Is the CCSD density matrix that of any state? Formaldoxime (H₂CNOH) with its C–N–O–H3 dihedral at 120°, (8e, 8o)

The model geometry is planar Cs, with these bond lengths in Å: C–N 1.26; N–O 1.39; C–H1 1.09; C–H2 1.08; O–H3 0.97. Angles: O–N–C 116°, H1–C–N 124°, H2–C–N 116°, H3–O–N 105°. Dihedrals: O–N–C–H1 0°, H3–O–N–C 180°. From there the two halves turn rigidly about N–O, until the dihedral C–N–O–H3 is 120°. H is the Coulomb Hamiltonian of 8 electrons in the 8 natural orbitals of a singlet CASSCF/cc-pVDZ solution, with 8 inner orbitals kept full. This finite model is defined by its integrals in double precision, and its lower bounds say nothing about the continuum.

Orbitals (main atomic weights):
1: σ(C–H); C 2s 32%, C 2p 23%, H2 1s 22%
2: σ(C–H); C 2p 54%, H1 1s 22%
3: σ(N–O); O 2p 55%, N 2p 38%
4: π(C–N); N 2p 52%, C 2p 47%
5: π*(C–N); C 2p 53%, N 2p 45%
6: σ*(N–O); N 2p 42%, O 2p 35%
7: σ*(C–H); C 2s 30%, H1 1s 29%, H2 1s 25%
8: σ*(C–H); C 2p 39%, H2 1s 28%

The determinant Φ with occupations |22220000⟩ lies at −168.8494 hartree. E is H's lowest singlet eigenvalue, in millihartree (mEh) from there, and −E will be called the correlation energy. Which positivity conditions do the CCSD moments break, and does that take the CCSD energy below E?

Energy bounds are rounded outwards (lower ones down, upper ones up), and the Hartree–Fock, MP2, CCSD and CCSD(T) energies towards E. The bounds' gaps, and the percentages that follow, come from the printed numbers.

⟨H⟩ is linear in the one- and two-electron density matrices (the moments), so its minimum under conditions that every state obeys is a lower bound, here certified in interval arithmetic. The minimizing moments are called the optimum. With annihilators a, occupations n = a†a and their total N, ⟨B†B⟩ ≥ 0 for any linear combination B of monomials aa (D), a†a† (Q) or a†a (G). For aaa (T1) or a†aa (T2), the three-electron terms cancel in ⟨B†B + BB†⟩ ≥ 0. The moments are spin-invariant, and obey the sum rules ⟨X(N − 8)⟩ = ⟨XS_z⟩ = 0 for X = 1 or a†a.

Full CI (1,764 singlet functions) gives a state Ψ with the leading weights |22220000⟩ 0.922, |22202000⟩ 0.038, |22020200⟩ 0.015, |11220011⟩ 0.0065, |20220002⟩ 0.0032, |02220020⟩ 0.0031. Ψ proves E ≤ −106.684 and is numerically exact, so a lower bound's gap to that is its own slack. MP2, CCSD (iterated from the CISD amplitudes) and CCSD(T) are floating-point values for the same H, on the restricted Hartree–Fock solution that Φ relaxes to. Its HOMO–LUMO gap is 0.70 hartree. In mEh from Φ, it lies at −0.115, MP2 at −72.132, CCSD at −106.333 and CCSD(T) at −106.551.

The CCSD moments are symmetrized matrix elements between its left (Λ) and right states. They obey the sum rules and give its energy, but since the two states differ, squares need not be positive. Like the optima, they are uncertified. In this selection, n with no arrow counts both spins, and S is an orbital's spin.
rounded mean of | Ψ | CCSD | DQG+T1+T2 | DQG
n₁ | 1.981 | 1.982 | 1.981 | 1.976
n₂ | 1.979 | 1.980 | 1.979 | 1.978
n₃ | 1.964 | 1.964 | 1.964 | 1.961
n₄ | 1.914 | 1.915 | 1.914 | 1.906
n₅ | 0.086 | 0.086 | 0.087 | 0.095
n₆ | 0.036 | 0.036 | 0.037 | 0.039
n₇ | 0.021 | 0.021 | 0.021 | 0.024
n₈ | 0.017 | 0.017 | 0.017 | 0.021
a†₅↑a†₅↓a₄↓a₄↑ | −0.194 | −0.194 | −0.194 | −0.196
a†₆↑a†₆↓a₃↓a₃↑ | −0.126 | −0.126 | −0.126 | −0.132
a†₈↑a†₈↓a₂↓a₂↑ | −0.059 | −0.058 | −0.059 | −0.071
S₁·S₂ | −0.005 | −0.005 | −0.005 | −0.003
S₇·S₈ | −0.005 | −0.005 | −0.005 | −0.005

An eigenvalue is the least value of a condition's mean square over B with coefficients of norm 1. For the CCSD moments:
condition | eigenvalue | its operator B
D | −0.00008 | 0.66 a₅↓a₅↑ − 0.49 a₇↓a₇↑ − 0.42 a₆↓a₆↑ − 0.35 a₈↓a₈↑ + 0.13 a₄↓a₄↑ + …
Q | −0.00010 | 0.78 a†₄↑a†₄↓ − 0.45 a†₃↑a†₃↓ − 0.35 a†₁↑a†₁↓ − 0.16 a†₂↑a†₂↓ + 0.15 a†₅↑a†₅↓ + …
G | −0.00016 | 0.47 a†₃↑a₆↑ + 0.47 a†₃↓a₆↓ + 0.37 a†₄↑a₅↑ + 0.37 a†₄↓a₅↓ − 0.27 a†₁↑a₇↑ + …
T1 | above −10⁻⁵ | –
T2 | −0.00017 | 0.61 n₅↑a₄↑ + 0.49 n₅↓a₄↑ − 0.36 n₄↓a₄↑ − 0.30 a†₄↓a₅↓a₅↑ + 0.12 a†₅↓a₅↑a₄↓ + …

CCSD violates D, for example on orbitals 1 [σ(C–H)], 4 [π(C–N)], 5 [π*(C–N)] and 7 [σ*(C–H)]. Take B₁ = a₄↓a₁↑, B₂ = a₄↑a₁↓ and B₃ = a₇↓a₅↑.
rounded mean of | Ψ | CCSD
B₁†B₁ = n₁↑n₄↓ | 0.949447 | 0.949390
B₂†B₂ = n₁↓n₄↑ | 0.949447 | 0.949390
B₃†B₃ = n₅↑n₇↓ | 0.001632 | 0.001199
B₁†B₂ = a†₁↑a†₄↓a₄↑a₁↓ | −0.001184 | −0.001199
B₁†B₃ = a†₁↑a†₄↓a₇↓a₅↑ | −0.022587 | −0.022654
B₂†B₃ = a†₁↓a†₄↑a₇↓a₅↑ | 0.025555 | 0.025296
For B = B₁ − B₂ + 39B₃, the last column gives ⟨B†B⟩ = 0.949390 + 0.949390 + 1521×0.001199 + 2×0.001199 − 78×0.022654 − 78×0.025296 = −0.015243, against 0.628458 in Ψ.

CCSD violates Q, for example on orbitals 3 [σ(N–O)], 4 [π(C–N)] and 5 [π*(C–N)]. Take B₁ = a†₅↑a†₅↓, B₂ = a†₄↑a†₄↓ and B₃ = a†₃↑a†₃↓.
rounded mean of | Ψ | CCSD
B₁†B₁ = (1−n₅↑)(1−n₅↓) = 1 − n₅↑ − n₅↓ + n₅↑n₅↓ | 0.953577 | 0.953835
B₂†B₂ = (1−n₄↑)(1−n₄↓) = 1 − n₄↑ − n₄↓ + n₄↑n₄↓ | 0.039671 | 0.039448
B₃†B₃ = (1−n₃↑)(1−n₃↓) = 1 − n₃↑ − n₃↓ + n₃↑n₃↓ | 0.016307 | 0.016142
B₁†B₂ = a₅↓a₅↑a†₄↑a†₄↓ = a†₄↑a†₄↓a₅↓a₅↑ | −0.194150 | −0.193958
B₁†B₃ = a₅↓a₅↑a†₃↑a†₃↓ = a†₃↑a†₃↓a₅↓a₅↑ | −0.004196 | −0.004087
B₂†B₃ = a₄↓a₄↑a†₃↑a†₃↓ = a†₃↑a†₃↓a₄↓a₄↑ | 0.001643 | 0.001650
For B = 3B₁ + 15B₂ − B₃, the last column gives ⟨B†B⟩ = 9×0.953835 + 225×0.039448 + 0.016142 − 90×0.193958 + 6×0.004087 − 30×0.001650 = −0.004741, against 0.026861 in Ψ.

CCSD violates G, for example on orbitals 1 [σ(C–H)], 4 [π(C–N)], 5 [π*(C–N)] and 7 [σ*(C–H)]. Take B₁ = a†₅↑a₁↓, B₂ = a†₇↑a₄↓ and B₃ = a†₄↑a₇↓.
rounded mean of | Ψ | CCSD
B₁†B₁ = n₁↓(1−n₅↑) = n₁↓ − n₁↓n₅↑ | 0.948945 | 0.948878
B₂†B₂ = n₄↓(1−n₇↑) = n₄↓ − n₄↓n₇↑ | 0.947840 | 0.947711
B₃†B₃ = (1−n₄↑)n₇↓ = n₇↓ − n₄↑n₇↓ | 0.001127 | 0.000684
B₁†B₂ = a†₁↓a₅↑a†₇↑a₄↓ = −a†₁↓a†₇↑a₅↑a₄↓ | 0.000634 | 0.000626
B₁†B₃ = a†₁↓a₅↑a†₄↑a₇↓ = a†₁↓a†₄↑a₇↓a₅↑ | 0.025555 | 0.025296
B₂†B₃ = a†₄↓a₇↑a†₄↑a₇↓ = −a†₄↑a†₄↓a₇↓a₇↑ | 0.004593 | 0.004492
For B = 4B₁ + B₂ − 147B₃, the last column gives ⟨B†B⟩ = 16×0.948878 + 0.947711 + 21609×0.000684 + 8×0.000626 − 1176×0.025296 − 294×0.004492 = −0.153421, against 9.086353 in Ψ.

The lower bounds L are:
conditions | L | gap over −E | seconds
DQ | −495.515 | 364% | 0.5
DQG | −118.269 | 11% | 0.9
DQG+T1 | −109.024 | 2.2% | 1.8
DQG+T1+T2 | −106.931 | 0.23% | 19
Each comes with an identity ⟨H⟩ − L = a sum of squares, which holds for any moments that obey the sum rules. Split by condition, the certificates found give, in mEh:
certificate | moments | D | Q | G | T1 | T2 | rounding | ⟨H⟩ − L
DQ | Ψ | 195.598 | 193.232 | – | – | – | 0.001 | 388.831
DQ | CCSD | 196.301 | 192.881 | – | – | – | 0.000 | 389.182
DQG | Ψ | 0.833 | 1.445 | 9.305 | – | – | 0.002 | 11.585
DQG | CCSD | 0.823 | 1.442 | 9.671 | – | – | 0.000 | 11.936
DQG+T1 | Ψ | 0.072 | 0.048 | 0.948 | 1.271 | – | 0.001 | 2.340
DQG+T1 | CCSD | 0.039 | 0.019 | 1.304 | 1.329 | – | 0.000 | 2.691
DQG+T1+T2 | Ψ | 0.004 | 0.003 | 0.112 | 0.004 | 0.123 | 0.001 | 0.247
DQG+T1+T2 | CCSD | 0.007 | 0.004 | 0.264 | 0.004 | 0.320 | −0.001 | 0.598

CCSD is at least 0.351 mEh above E (about 0.33% of −E), although no state has its moments. CCSD(T) is at least 0.133 mEh above E (about 0.12% of −E). MP2 is at least 34.552 mEh above E (about 32% of −E).